Pairing of 4 active electrons in shells of a circular disc: quasi-spin bounds

Above 13 frozen levels, the model keeps five levels at ε = 0, 0.1, 1.3, 1.7, 2.7 (in model units), with room for Ω = 2, 2, 2, 1, 2 time-reversed pairs. All 4 electrons are paired (seniority 0). With p_j pairs in level j, and S₊ = Σ S_j₊ creating a pair in any state,
H = 0.2 p₂ + 2.6 p₃ + 3.4 p₄ + 5.4 p₅ − G S₊S₋, G = 0.5.
Bound the lowest energy E in this sector.

Bounds are rounded outwards (lower ones down, upper ones up), and the terms that go into them to the safe side. Gaps come from the printed numbers, unless stated otherwise.

The levels are quasi-spins 1, 1, 1, 1/2, 1, with S_j₊S_j₋ = p_j(Ω_j − p_j + 1). The Fermi sea p = (2, 0, 0, 0, 0) gives E ≤ 0 − 0.5·(2·1) = −1. The total quasi-spin is ≤ 9/2, so its Casimir gives S₊S₋ ≤ 2·8 = 16 and E ≥ 0 − 0.5·16 = −8. The state φ that attains 16 fills each level to 2/9, and has energy (2/9)·19.8 − 8 ≤ −3.60.

Schur complement. The state φ draws 2 of 9 places without replacement, so its energy variance is (2·7/8)·[83.48/9 − (19.8/9)²] ≤ 7.763. Orthogonal to φ the quasi-spin is ≤ 7/2, so S₊S₋ ≤ 1·7 and H ≥ 0 − 0.5·7 = −3.5. The lower root of (−3.6 − E)(−3.5 − E) = 7.763 gives E ≥ −6.34.

Cooper pairs as bosons. Since p_j ≥ S_j₊S_j₋/Ω_j, Cauchy–Schwarz shows that each pair has at least the energy z, for any z < 0 with G Σ Ω_j/(2ε_j − z) ≤ 1. At z = −3.083 that sum is 0.5·(2/3.083 + 2/3.283 + 2/5.683 + 1/6.483 + 2/8.483) < 1, so E ≥ 2·(−3.083) ≥ −6.17.

Two-level pieces. Write H as a sum of four pieces, each with one step of the spectrum and a share of G, so that E is at least the sum of their minima. With q pairs above level k, a piece is tridiagonal in q, for two quasi-spins that Perron–Frobenius makes maximal.
k | piece | quasi-spins | q | lowest ≥
1 | 0.2 q − 0.03 S₊S₋ | 1, 7/2 | 0 to 2 | −0.227
2 | 2.4 q − 0.32 S₊S₋ | 2, 5/2 | 0 to 2 | −3.300
3 | 0.8 q − 0.065 S₊S₋ | 3, 3/2 | 0 to 2 | −0.784
4 | 2 q − 0.085 S₊S₋ | 7/2, 1 | 0 to 2 | −1.096
Piece 1 has diagonal (−0.06, −0.07, 0.04) and off-diagonal −0.03·(√14, √24). Shifted by 0.227, its pivots are 0.167, 0.0816, 0.0021 > 0.
Piece 2 has diagonal (−1.92, −0.48, 2.24) and off-diagonal −0.32·(√30, √32). Shifted by 3.300, its pivots are 1.38, 0.594, 0.023 > 0.
Piece 3 has diagonal (−0.65, 0.215, 1.34) and off-diagonal −0.065·(√30, √24). Shifted by 0.784, its pivots are 0.134, 0.0531, 0.21 > 0.
Summing all four, E ≥ −5.407.

Barta. No off-diagonal element of H is positive, so E is at least the least local energy Hψ/ψ of any ψ > 0. With the amplitude Π x_j^p_j on each placement of the 2 pairs, Hψ/ψ = Σ 2ε_j p_j − G[2 + (Σ p_j/x_j)(Σ (Ω_j − p_j) x_j)]. For x = 1, 0.939, 0.542, 0.475, 0.363, the five lowest of the 14 fillings p and the highest are
(0, 0, 0, 0, 2): 10.8 − 0.5·(2 + 5.50965·5.437) ≥ −5.178
(0, 0, 2, 0, 0): 5.2 − 0.5·(2 + 3.69004·5.079) ≥ −5.171
(0, 0, 1, 1, 0): 6 − 0.5·(2 + 3.9503·5.146) ≥ −5.165
(0, 2, 0, 0, 0): 0.4 − 0.5·(2 + 2.13·4.285) ≥ −5.164
(2, 0, 0, 0, 0): 0 − 0.5·(2 + 2·4.163) ≥ −5.163
(1, 0, 0, 0, 1): 5.4 − 0.5·(2 + 3.7549·4.8) ≥ −4.612
So E ≥ −5.178.

The projected BCS state (S₁₊ + 0.94 S₂₊ + 0.53 S₃₊ + 0.46 S₄₊ + 0.34 S₅₊)²|0⟩/2! has a squared norm of about 9.49, the t² coefficient of (1 + t)² (1 + 0.8836 t)² (1 + 0.2809 t)² (1 + 0.2116 t) (1 + 0.1156 t)². It has ⟨p⟩ ≈ 0.795, 0.724, 0.266, 0.102, 0.113 and, from unrounded values, Σ 2ε_j⟨p_j⟩ ≤ 1.79438 and ⟨S₊S₋⟩ ≥ 13.68937, so E ≤ 1.79438 − 0.5·13.68937 ≤ −5.0503. Barta's least and greatest local energies Hψ/ψ for a converged ψ > 0 (14 components, 20 ms) give −5.0515 ≤ E ≤ −5.0514, with ⟨p⟩ ≈ 0.793, 0.725, 0.266, 0.101, 0.115. That upper bound is a gain of 4.0514 on the sea, of which this projected state misses 0.027%.

The column G = 0.5 gives the gap from each lower bound above to −5.0514, as a share of that gain. The other two use their own gains, and retuned, unrounded bounds.
method | G = 0.125 | G = 0.5 | G = 2 | time
Casimir | 270% | 73% | 17% | <1 ms
Schur | 369% | 32% | 0.55% | <1 ms
bosons | 62% | 28% | 15% | 0.1 s
two-level pieces | 34% | 8.8% | 0.64% | 50 ms
Barta | 9.1% | 3.1% | 0.22% | 20 ms